A spin-4 Bose gas with collision energies 0, 0, 1, 2, 9: bounds for all particle numbers

N bosons of spin f = 4 share one spatial mode, so each has 9 states. With n_F the number of pairs of total spin F = 0, 2, 4, 6, 8,
H = n₄ + 2 n₆ + 9 n₈.
Bound the ground-state energy E_N for every N, and the energy per pair e = lim 2E_N/N².

Bounds are rounded outwards (lower ones down, upper ones up). Gaps and percentages come from the printed numbers, and pair fractions are rounded to sum to 1.

The energy per pair is linear in the fractions x_F of pairs with each F, and any condensate bounds it from above. In one Zeeman state the x_F are squared Clebsch–Gordan coefficients, and the energies are about 9 for |4⟩, 5.733 for |3⟩, 4.701 for |2⟩, 4.129 for |1⟩ and 3.992 for |0⟩. The lowest has x = (1/9, 100/693, 162/1001, 20/99, 490/1287). Among all superpositions of two Zeeman states, the following have the two lowest interior minima. The state √p |3⟩ + √(1 − p) |−2⟩ has (86/15) p² + (3361/715) (1 − p)² + (6206/2145) p(1 − p), which is 133919/40625 ≤ 3.2965 at p = 0.432. The state √p |3⟩ + √(1 − p) |−3⟩ has at most (86/15) p² + (86/15) (1 − p)² + 2.22782 p(1 − p), which is at most 3.4237 at p = 1/2. Varying all 9 amplitudes gives e ≤ 3.2526, with x ≈ (0.003, 0.197, 0.105, 0.444, 0.251).

For k = 1, …, 8, the rank-k multipole's square, N + 2 Σ R_k(F) n_F with the 6j symbol R_k(F) = 9{4 4 F; 4 4 k}, isn't negative. So G_k = Σ R_k(F) x_F ≥ −1/(N − 1), which tends to 0. Minimizing over the x_F under such conditions bounds e from below. Start from e ≥ 0 at x₀ = 1, and each time impose the violated one that gains most. Bounds come from the unrounded minima.
1. G₁ = (−20 x₀ − 17 x₂ − 10 x₄ + x₆ + 16 x₈)/20 is −1 there. Imposing G₁ ≥ 0 gives e ≥ 1.8888, at x₂ = 1/18 and x₆ = 17/18. In its place, G₃ (which was −1.0) would give 0.3139, G₅ (which was −1.0) would give no gain and G₇ (which was −1.0) would give no gain.
2. G₂ = (1540 x₀ + 883 x₂ − 230 x₄ − 791 x₆ + 784 x₈)/1540 is −0.453 there. Imposing G₂ ≥ 0 gives e ≥ 3.0740, at x₀ = 16/81, x₆ = 16/27 and x₈ = 17/81. In its place, G₃ (which was −0.16) would give 2.3426.
3. G₃ = (−770 x₀ − 167 x₂ + 365 x₄ − 119 x₆ + 196 x₈)/770 is −0.236 there. Imposing G₃ ≥ 0 gives e ≥ 3.2501, at x₂ ≈ 0.202, x₄ ≈ 0.103, x₆ ≈ 0.444 and x₈ ≈ 0.251. In its place, G₇ (which was −0.17) would give 3.1180.
All 8 now hold. As Σ x_F = 1,
x₄ + 2 x₆ + 9 x₈ = 4183/1287 + (3672/715) G₁ + (292/117) G₂ + (284/195) G₃ + (11/13) x₀,
so for every N, (4183/1287) N(N − 1) − (11696/1287) N ≤ 2E_N ≤ 3.2526 N(N − 1).

Unrounded, the best condensate has G₁ ≈ 0, G₂ ≈ 8.7×10⁻⁵, G₃ ≈ 0, G₄ ≈ 0.13, G₅ ≈ 0.25, G₆ ≈ 0.034, G₇ ≈ 0.11, G₈ ≈ 0.12. With its energy rounded up to 3.2526, the excess of 0.0025 over 3.2501 comes from the certificate's terms (multiplier times value in the unrounded state), led by (11/13)·0.00255 for x₀ (86%) and (292/117)·8.70×10⁻⁵ for G₂ (9%). The other 5% is rounding.

Any q of the bosons have at least the q-particle ground energy, so that energy per pair also bounds e. It can be taken for the plain H, or after subtracting the best multiples of the G_k.
q | levels | e ≥, plain | e ≥, with G_k | gap | time
2 | 5 | 0.0000 | 3.2501 | 0.27% | 1 ms
3 | 13 | 0.9408 | 3.2501 | 0.27% | 80 ms
4 | 33 | 1.2215 | 3.2501 | 0.27% | 0.2 s
6 | 151 | 2.0017 | 3.2501 | 0.27% | 0.2 s
8 | 526 | 2.3323 | 3.2501 | 0.27% | 0.6 s
Gaps are shares of 188/45 − 3.2526, the gain over the mean pair energy. So 3.2501 ≤ e ≤ 3.2526. With the energy capped at that upper bound, the linear program proves that the optimal condensate has x₀ ≤ 0.003 and a spin per boson, √(20 G₁), of at most 0.10.

At finite N, the bounds on E_N are:
N | ≥ (same certificate) | ≥ (linear program at this N) | ≤ (diagonalization) | ≤ (condensate)
6 | 21.4 | 21.9 | 30.1 | 48.8
8 | 54.6 | 54.6 | 65.4 | 91.1
9 | 76.1 | 76.1 | 85.8 | 117.1
12 | 159.9 | 159.9 | 173.5 | 214.7
16 | 317.3 | 317.3 | 335.7 | 390.4